The saturation field of a Heisenberg magnet on the infinite dice lattice

Site i has spin sᵢ and spin vector Sᵢ (ħ = 1), for which its name also stands. Letters name the sites of a cell, subscripts give the cell's coordinates, and H is the sum of h over all translations. When −BΣᵢ Sᵢᶻ is added, the fully polarized state is a ground state exactly when B ≥ B*. Enclose B* for
  (a) h = a₀₀·b₀₀ + a₁₀·b₀₀ + a₀₁·b₀₀ + a₁₀·c₀₀ + a₀₁·c₀₀ + a₁₁·c₀₀, with all spins 1/2
  (b) h = a₀₀·b₀₀ + a₁₀·b₀₀ + a₀₁·b₀₀ + a₁₀·c₀₀ + a₀₁·c₀₀ + a₁₁·c₀₀, with all spins 3/2
  (c) h = a₀₀·b₀₀ + a₁₀·b₀₀ + a₀₁·b₀₀ + a₁₀·c₀₀ + a₀₁·c₀₀ + a₁₁·c₀₀, with spin 1/2 on sites a and b; 1 on site c
  (d) h = a₀₀·b₀₀ + a₁₀·b₀₀ + a₀₁·b₀₀ + a₁₀·c₀₀ + a₀₁·c₀₀ + a₁₁·c₀₀, with spin 3/2 on sites a and b; 1/2 on site c

(a) Put nᵢ = sᵢ − Sᵢᶻ ≥ 0 and let J be the couplings. Counted from the polarized state, the energy is Σ Jnᵢnⱼ + Σ (B − Σⱼ Jsⱼ)nᵢ plus the transverse exchange. With |A|² = A†A, that exchange is the cross part of W/2, where
  W = (1/2)|a₀₀⁺ + 2b₀₀⁺|² + (1/2)|2b₀₀⁺ + a₁₀⁺|² + (1/2)|2b₀₀⁺ + a₀₁⁺|² + (1/2)|2c₀₀⁺ + a₁₀⁺|² + (1/2)|2c₀₀⁺ + a₀₁⁺|² + (1/2)|2c₀₀⁺ + a₁₁⁺|² + translates.
The rest of W is Σ κᵢSᵢ⁻Sᵢ⁺, and Sᵢ⁻Sᵢ⁺ = nᵢ(2sᵢ + 1 − nᵢ) ≤ 2sᵢnᵢ. Both W and Σ Jnᵢnⱼ are nonnegative and can be dropped. So no number of flips lowers the energy once B ≥ Σⱼ Jsⱼ + κᵢsᵢ at every site:
site | Σⱼ Jsⱼ | κᵢ | field
a | 3 | 1/2 + 1/2 + 1/2 + 1/2 + 1/2 + 1/2 = 3 | 9/2
b | 3/2 | 2 + 2 + 2 = 6 | 9/2
c | 3/2 | 2 + 2 + 2 = 6 | 9/2
So B* ≤ 9/2.

One magnon, made by Σ uᵢSᵢ⁻, lowers the energy if B < Σ Jsᵢsⱼ(uᵢ − uⱼ)²/Σ sᵢuᵢ². With u = (2, −1, −1) in every cell,
  B* ≥ [(3/2)·3²]/[(1/2)·2² + 1²] = 9/2 = 4.5. The bounds meet, so B* = 9/2 = 4.5.

(b) Now
  W = (1/2)|a₀₀⁺ + 2b₀₀⁺|² + (1/2)|2b₀₀⁺ + a₁₀⁺|² + (1/2)|2b₀₀⁺ + a₀₁⁺|² + (1/2)|2c₀₀⁺ + a₁₀⁺|² + (1/2)|2c₀₀⁺ + a₀₁⁺|² + (1/2)|2c₀₀⁺ + a₁₁⁺|² + translates.
It is enough that B reach these fields:
site | Σⱼ Jsⱼ | κᵢ | field
a | 9 | 1/2 + 1/2 + 1/2 + 1/2 + 1/2 + 1/2 = 3 | 27/2
b | 9/2 | 2 + 2 + 2 = 6 | 27/2
c | 9/2 | 2 + 2 + 2 = 6 | 27/2
So B* ≤ 27/2.

With u = (2, −1, −1) in every cell,
  B* ≥ [(27/2)·3²]/[(3/2)·2² + 3·1²] = 27/2 = 13.5. The bounds meet, so B* = 27/2 = 13.5.

(c) Now
  W = (1/3)|a₀₀⁺ + 3b₀₀⁺|² + (1/3)|3b₀₀⁺ + a₁₀⁺|² + (1/3)|3b₀₀⁺ + a₀₁⁺|² + (1/6)|3c₀₀⁺ + 2a₁₀⁺|² + (1/6)|3c₀₀⁺ + 2a₀₁⁺|² + (1/6)|3c₀₀⁺ + 2a₁₁⁺|² + translates.
It is enough that B reach these fields:
site | Σⱼ Jsⱼ | κᵢ | field
a | 9/2 | 1/3 + 1/3 + 1/3 + 2/3 + 2/3 + 2/3 = 3 | 6
b | 3/2 | 3 + 3 + 3 = 9 | 6
c | 3/2 | 3/2 + 3/2 + 3/2 = 9/2 | 6
So B* ≤ 6.

With u = (3, −1, −1) in every cell,
  B* ≥ [(9/4)·4²]/[(1/2)·3² + (3/2)·1²] = 6. The bounds meet, so B* = 6.

(d) Now
  W = (1/12)|3a₀₀⁺ + 4b₀₀⁺|² + (1/12)|4b₀₀⁺ + 3a₁₀⁺|² + (1/12)|4b₀₀⁺ + 3a₀₁⁺|² + (1/4)|4c₀₀⁺ + a₁₀⁺|² + (1/4)|4c₀₀⁺ + a₀₁⁺|² + (1/4)|4c₀₀⁺ + a₁₁⁺|² + translates.
It is enough that B reach these fields:
site | Σⱼ Jsⱼ | κᵢ | field
a | 6 | 3/4 + 3/4 + 3/4 + 1/4 + 1/4 + 1/4 = 3 | 21/2
b | 9/2 | 4/3 + 4/3 + 4/3 = 4 | 21/2
c | 9/2 | 4 + 4 + 4 = 12 | 21/2
So B* ≤ 21/2.

With u = (4, −3, −3) in every cell,
  B* ≥ [9·7²]/[(3/2)·4² + 2·3²] = 21/2 = 10.5. The bounds meet, so B* = 21/2 = 10.5.